Proving the ground-state spin of a seven-site cluster with 14 bonds as the repulsion varies

The seven sites have one orbital each, and the 14 bonds are 1–2–…–7, 1–6, 1–7, 2–4, 2–6, 3–6, 3–7, 4–7 and 5–7. The Hamiltonian is H = −t Σ hᵢⱼ + U Σ nᵢ↑nᵢ↓, where hᵢⱼ = Σσ (c†ᵢσ cⱼσ + h.c.) hops along a bond. Here t = 1, so energies are in units of t.

E(S) is the finite model's lowest energy with four electrons and total spin S. Which spin is lowest at each point of 4 ≤ U ≤ 16?

Lower bounds are rounded down, intervals where the spin is proved are rounded inwards, and those that contain a crossing outwards. Percentages come from the printed intervals.

The one-electron levels are −4.104, −0.802, −0.507, 0.443, 0.555, 2.168 and 2.247, so four free electrons close a shell below a gap of 0.295. Values on a grid prove nothing in between, but each E is a minimum of functions linear in U, and so is concave. It therefore lies above the chord through any two lower bounds, between their points, and below the straight line ⟨H(U)⟩ of any one trial state, whose slope is that state's number of doubly occupied sites. The lower bounds below come from verified Cholesky factorizations (the numbers of multiplets are 196 for S = 0 and 210 for S = 1; 0.5 s in all), and the lines from the lowest state at each point, rounded upwards.

U | E(0) ≥ | line above E(0) | E(1) ≥ | line above E(1) | other spins ≥
4 | −8.3632 | −9.2513 + 0.2221U | −8.3223 | −9.1541 + 0.208U | −4.9699
4.92 | −8.1751 | −9.1019 + 0.1884U | −8.1450 | −9.0225 + 0.1784U | −4.9699
6 | −7.9889 | −8.9349 + 0.1577U | −7.9683 | −8.8678 + 0.15U | −4.9699
7 | −7.8428 | −8.7897 + 0.1353U | −7.8293 | −8.7293 + 0.1286U | −4.9699
8 | −7.7169 | −8.6541 + 0.1172U | −7.7098 | −8.5982 + 0.1111U | −4.9699
10 | −7.5114 | −8.4114 + 0.0901U | −7.5158 | −8.3619 + 0.0847U | −4.9699
10.8 | −7.4429 | −8.3244 + 0.0817U | −7.4514 | −8.2772 + 0.0765U | −4.9699
12 | −7.3515 | −8.2037 + 0.0711U | −7.3660 | −8.1601 + 0.0662U | −4.9699
13.8 | −7.2354 | −8.0426 + 0.0585U | −7.2583 | −8.0048 + 0.0541U | −4.9699
16 | −7.1199 | −7.8736 + 0.0472U | −7.1519 | −7.8433 + 0.0433U | −4.9699

The lines above E(1) from U = 13.8 and 16 meet at U ≈ 14.954, at a height of −7.1958. The nearest rival chord, under E(0), is at −7.1748 there and clears both ends too, so S = 1 on that whole interval. Between U = 8 and 10, the chord under E(1) minus the line −8.6541 + 0.1172U above E(0) goes from 0.0067 to −0.0337, which gives S = 0 from 8 up to 8.33. Between U = 10 and 8, the chord under E(0) minus the line −8.3619 + 0.0847U above E(1) goes from 0.0035 to −0.0326, which gives S = 1 from 10 down to 9.81. The points were chosen one at a time, each near the middle of a stretch that was still open, skipping any where the two lowest E(S) nearly tie numerically at both ends. Using every interval's chords and the lines from its two ends, they decide this much:

point added | proved | share of the range left open
4 and 16 | S = 0 on (4, 4.32); S = 1 on (15.5, 16) | 93%
8 | S = 0 on (4, 4.58) and (7.82, 8.14); S = 1 on (15.03, 16) | 84%
12 | S = 0 on (4, 4.58) and (7.82, 8.21); S = 1 on (11.44, 13.71) and (13.91, 16) | 56%
6 | S = 0 on (4, 4.9), (4.95, 6.71) and (7.45, 8.21); S = 1 on (11.44, 13.71) and (13.91, 16) | 35%
10 | S = 0 on (4, 4.9), (4.95, 6.71) and (7.45, 8.33); S = 1 on (9.81, 10.73), (10.97, 13.71) and (13.91, 16) | 23%
7 | S = 0 on (4, 4.9) and (4.95, 8.33); S = 1 on (9.81, 10.73), (10.97, 13.71) and (13.91, 16) | 16%
10.8 | S = 0 on (4, 4.9) and (4.95, 8.33); S = 1 on (9.81, 13.71) and (13.91, 16) | 14%
13.8 | S = 0 on (4, 4.9) and (4.95, 8.33); S = 1 on (9.81, 16) | 13%
4.92 | S = 0 on (4, 8.33); S = 1 on (9.81, 16) | 12%

The singlet and the triplet cross somewhere in 8.33 ≤ U ≤ 9.81. At U = 10 their lines' slopes are 0.0901 and 0.0847, so raising U favours the triplet.